One electron on the bare nuclei of C₂H₇N (SMILES CCN)

The 10 nuclei of C₂H₇N are fixed by this idealized Z-matrix, in bohr and degrees:
C1
C2 C1 2.85
N3 C2 2.75 C1 110
H4 C1 2.05 C2 111 N3 −60
H5 C1 2.05 C2 111 N3 60
H6 C1 2.05 C2 110 N3 180
H7 C2 2.05 C1 110 H4 60
H8 C2 2.05 C1 110 H4 180
H9 N3 1.95 C2 110 C1 −60
H10 N3 1.95 C2 109 C1 −175
One nonrelativistic electron in ℝ³ has H = −½Δ − Σ Zᵢ/rᵢ in atomic units. We enclose the deepest levels of this ion, C₂H₇N²⁵⁺.

Bounds are rounded outwards (lower ones down, upper ones up). Percentages come from the printed numbers.

Near a nucleus Z, the other 9 attract by Φ + U₁ + U₂ + …, where the multipole Uₗ has the angular mean square (Mₗrˡ)²/(2l+1), so M₁ is the field. Its 1s level should be near e = −Z²/2 − Φ. Distances are shown rounded, but all sums use them unrounded.
C1: Φ = 6/2.85 + 7/4.59 + 3×1/2.05 + 2×1/4.04 + 1/4.99 + 1/6.28 ≈ 5.949, so e ≈ −23.949. The fields, 0.74 from C2, 0.33 from N3, 0.24 from H4, 0.24 from H5 and 5 more, combine to M₁ = 0.939; M₂ = 0.220 and M₃ = 0.199.
C2: Φ = 6/2.85 + 7/2.75 + 2×1/4.06 + 1/4.04 + 2×1/2.05 + 1/3.88 + 1/3.85 ≈ 6.883, so e ≈ −24.883. The fields, 0.93 from N3, 0.74 from C1, 0.24 from H7, 0.24 from H8 and 5 more, combine to M₁ = 0.835; M₂ = 0.254 and M₃ = 0.252.
N3: Φ = 6/4.59 + 6/2.75 + 2×1/5.09 + 1/6.37 + 2×1/3.93 + 2×1/1.95 ≈ 5.575, so e ≈ −30.075. The fields, 0.79 from C2, 0.29 from C1, 0.26 from H9, 0.26 from H10 and 5 more, combine to M₁ = 1.06; M₂ = 0.295 and M₃ = 0.191.

Cutting space into disjoint balls and their exterior, with Neumann conditions, lowers every level. For a nucleus alone in a ball of radius d, the slopes of hydrogen's regular s and p solutions at Zd give floors, in units of Z²: N (d = 0.8) has its first two levels above −0.503×49 and −0.181×49; C (d = 0.9) has its first two levels above −0.504×36 and −0.183×36; H (d = 0.6) has no level under −2.557. In C2's ball the others attract by at most Σ Z/(distance − 0.9) ≈ 6/1.95 + 7/1.85 + 2×1/3.16 + 1/3.14 + 2×1/1.15 + 1/2.98 + 1/2.95, which rounds up to 10.3. The exterior's potential is harmonic, so it is lowest on some ball's surface. For each ball, here are that attraction, the floors under its first two levels, and the floor under the potential on its surface.
ball | others | first | second | surface
C1 | 8.7 | −26.9 | −15.3 | −15.4
C2 | 10.3 | −28.5 | −16.9 | −17.0
N3 | 7.7 | −32.4 | −16.6 | −16.5
H9 (the worst H) | 9.9 | −12.5 | – | −11.6
So at most 3 levels lie under ρ = −17, set by C2's surface, and the ground energy is at least −32.4, against −338 for the united atom.

With that count, Temple's lower bound lies about σ²/(−17 − e) under the energy of a trial function with variance σ². A plain 1s has σ² ≈ M₁²/Z² + 9M₂²/2Z⁴ + 45M₃²/Z⁶. The factor 1 + Σ Uₗ(1/(lZ²) + r/((l+1)Z)), over l ≤ L, cancels those multipoles and gains about 9M₁²/4Z⁴ + 15M₂²/2Z⁶ + 525M₃²/8Z⁸.
C1: σ² ≈ 0.939²/36 + 0.220²/288 + 0.199²/1037 ≈ 0.025, and with every remainder bounded it is at most 0.025, costing 0.025/6.95 = 0.0036. Polarizing gains 0.0015 + 7.8×10⁻⁶ + 1.5×10⁻⁶, and leaves σ² ≤ 0.00034, 8.5×10⁻⁵, 3.5×10⁻⁵ for L = 1, 2, 3.
C2: σ² ≈ 0.835²/36 + 0.254²/288 + 0.252²/1037 ≈ 0.020, and with every remainder bounded it is at most 0.020, costing 0.020/7.88 = 0.0025. Polarizing gains 0.0012 + 1.0×10⁻⁵ + 2.5×10⁻⁶, and leaves σ² ≤ 0.00035, 0.00011, 2.4×10⁻⁵ for L = 1, 2, 3.
N3: σ² ≈ 1.06²/49 + 0.295²/534 + 0.191²/2614 ≈ 0.023, and with every remainder bounded it is at most 0.024, costing 0.024/13.1 = 0.0018. Polarizing gains 0.0011 + 5.5×10⁻⁶ + 4.2×10⁻⁷, and leaves σ² ≤ 0.00024, 3.0×10⁻⁵, 1.2×10⁻⁵ for L = 1, 2, 3.

Lehmann's method treats the 3 functions together: if (H−λ)(H−ρ) is negative on the span of m of them, m levels lie between λ and ρ. Terms between sites are bounded by Cauchy–Schwarz. This and Ritz's upper bounds take 0.3 s of interval arithmetic. The table has each level's enclosure without polarization, its widths before rounding as L grows, and the best enclosure.
level | near | L=0 | widths at L=1, 2, 3 | best | width/Φ
1 | N3 | [−30.0767, −30.0748] | 2×10⁻⁵, 2×10⁻⁶, 9×10⁻⁷ | [−30.0759348, −30.0759339] | 2×10⁻⁵%
2 | C2 | [−24.8860, −24.8833] | 4×10⁻⁵, 1×10⁻⁵, 3×10⁻⁶ | [−24.884614, −24.884610] | 6×10⁻⁵%
3 | C1 | [−23.9529, −23.9492] | 5×10⁻⁵, 1×10⁻⁵, 5×10⁻⁶ | [−23.950771, −23.950765] | 0.0001%

The C levels spread over at least 0.933, from C2 up to C1. To more digits C1's e is in [−23.9492208, −23.9492207], so level 3 lies between 0.00154 and 0.00156 below it. The balls' −32.4 was 7.7% too low.